⁶⁴Ga in the p3/2–f5/2–p1/2 shell model with a contact force

⁶⁴Ga is modelled as three protons and five neutrons outside an inert ⁵⁶Ni core, in the finite basis of the orbits 1p3/2, 0f5/2 and 1p1/2 at ε = 0, 0.8 and 1.1 MeV. They interact only through the contact force −C b³ δ(r₁ − r₂), for oscillator orbitals of length b, with C = 70 MeV for pairs of isospin 0 and 50 MeV for isospin 1. Bound the ground-state energy E, the lowest of 20,564 levels.

Bounds are rounded outwards (lower ones down, upper ones up). Gaps come from the printed numbers.

Diagonal elements of the interaction V, in MeV:
p3/2–p3/2, J = 0…3: −1.80, −1.51, −0.36, −1.51
p3/2–f5/2, J = 1…4: −1.73, −0.68, −0.36, −0.68 (T = 0) and 0, −0.12, 0, −0.39 (T = 1)
p3/2–p1/2, J = 1, 2: −2.52, −1.51 (T = 0) and 0, −0.72 (T = 1)
f5/2–f5/2, J = 0…5: −1.82, −1.39, −0.42, −0.78, −0.17, −1.22
f5/2–p1/2, J = 2, 3: −0.38, −0.96 (T = 0) and −0.41, 0 (T = 1)
p1/2–p1/2, J = 0, 1: −0.90, −1.26
Between J = 0 pairs in p3/2, f5/2, p1/2, V ≈ [−1.80, −0.84, −1.27; −0.84, −1.82, −0.59; −1.27, −0.59, −0.90].

Average over all determinants of protons (p3/2)³, neutrons (p3/2)⁴ (f5/2)¹. Pair counts times means of the unrounded V, isospin 0 then 1, are 7.5·(−1.513) + 13.5·(−0.600) for p3/2–p3/2 and 1.5·(−0.719) + 5.5·(−0.171) for p3/2–f5/2. With Σε = 0.8, this centroid gives E ≤ −20.66.

H is the sum over 28 pairs of V + (ε₁ + ε₂)/7, whose lowest eigenvalues, with their (J, T), are at least −3.883 (1, 0), −3.243 (0, 1), −2.168 (1, 0) and −1.566 (3, 0). So E ≥ 28·(−3.883) ≥ −108.73. By Yang's bound one pair state holds at most 8·18/(2·24) = 3 pairs, so filling the multiplets gives E ≥ 9·(−3.883) + 9·(−3.243) + 9·(−2.168) + 1·(−1.566) ≥ −85.22.

Minimizing ⟨H⟩ over two-body density matrices that obey necessary conditions gives a lower bound. Coupled to good angular momentum, the matrix has 63 entries, with ⟨T²⟩ ≥ 2. D, Q and G require ⟨O†O⟩ ≥ 0 for O = aa, a†a† and a†a, and T1 and T2 require ⟨O†O + OO†⟩ ≥ 0 for a†a†a† and a†a†a, in blocks labelled by the rank and isospin of O. Where a row's optimum clearly violates a block not yet imposed, one is named. The last row gives up isospin averaging, to fix exactly Z = 3 valence protons.
conditions | blocks, largest size | E ≥ | gap | violated eigenvalue | time
D | 10, 5 | −96.56 | 1273% | G(1, 0): −3.1 | 30 ms
DQ | 20, 5 | −96.35 | 1269% | G(1, 0): −3.0 | 70 ms
DG | 22, 8 | −31.92 | 104% | Q(0, 1): −0.0074 | 70 ms
DQG | 32, 8 | −31.92 | 104% | T2(3/2, 1/2): −0.22 | 80 ms
+T1 | 45, 22 | −31.84 | 102% | T2(3/2, 1/2): −0.13 | 0.2 s
+T2 | 60, 66 | −30.18 | 72% | – | 0.9 s
+sharp Z | 64, 130 | −28.39 | 40% | – | 13 s
From above, Hartree–Fock (0.2 s) gives −24.31 and diagonalization (20,564 states, 1 s) gives −26.19. So −28.39 ≤ E ≤ −26.19 MeV, with the lower bound from the +sharp Z row, whose own certificate isn't printed. Gaps to that upper bound are shares of 5.53 MeV, the trial state's gain below the centroid.

In the trial state, the DQG certificate's squares make up its gap of 5.73 MeV (G 94%, D 6%, Q under 1%). Of its 12 G blocks, these matter most. Listed, from unrounded values, are the lowest eigenvalue at the DQ optimum, the MeV lost if the block is dropped, its squares' value in the trial state, and the main transitions in its leading square.
block | eigenvalue | loss | value | transitions
(1, 0) | −2.98 | 7.2 | 1.37 | 45% f5/2→f5/2, 24% p3/2→p3/2, 17% p1/2→p1/2
(1, 1) | −0.86 | 2.9 | 2.76 | 31% p3/2→p3/2, 29% p1/2→p3/2, 22% p3/2→p1/2
(2, 0) | −1.38 | 1.3 | 0.38 | 44% f5/2→p1/2, 35% f5/2→p3/2, 14% p1/2→f5/2
(3, 0) | −1.35 | 0.91 | 0.08 | 77% f5/2→f5/2, 19% f5/2→p1/2
(2, 1) | −0.59 | 0.32 | 0.34 | 25% f5/2→f5/2, 23% f5/2→p1/2, 21% p1/2→p3/2
(4, 0) | −1.37 | 0.32 | 0.45 | 85% f5/2→p3/2, 14% p3/2→f5/2
(0, 1) | −0.14 | 0.0084 | 0.01 | 98% f5/2→f5/2

The orbits' occupations (uncertified), and the number of pairs in the fullest J = 0 isotriplet, with I the total spin:
optimum | p3/2 | f5/2 | p1/2 | pairs | ⟨I²⟩
DQ | 4.00 | 2.00 | 2.00 | 19.00 | −186.0
DQG | 4.75 | 1.25 | 2.00 | 2.08 | 1.2
+T1 | 4.70 | 1.30 | 2.00 | 2.09 | 1.0
+T2 | 5.41 | 0.59 | 2.01 | 2.36 | 0.5
Hartree–Fock | 6.24 | 0.002 | 1.75 | 1.96 | 5.2
diagonalization | 6.10 | 0.16 | 1.75 | 1.99 | 2.0

The lowest level of each of these spins, with the same H, has these two lower bounds and upper bound:
I | DQG | +T2, proton number fixed exactly | E ≤
0 | −31.82 | −28.39 | −26.00
1 | −31.91 | −28.26 | −26.19
2 | −31.75 | −27.99 | −25.49
3 | −31.42 | −27.55 | −25.30
4 | −30.88 | −26.87 | −24.77
5 | −30.12 | −25.90 | −23.28
6 | −29.18 | −24.64 | −21.24
These figures can't order I = 0, 2, 3 or 4 against I = 1. Above the I = 1 level, I = 5 lies at 0.29 to 4.98 and I = 6 lies at 1.55 to 7.02 MeV.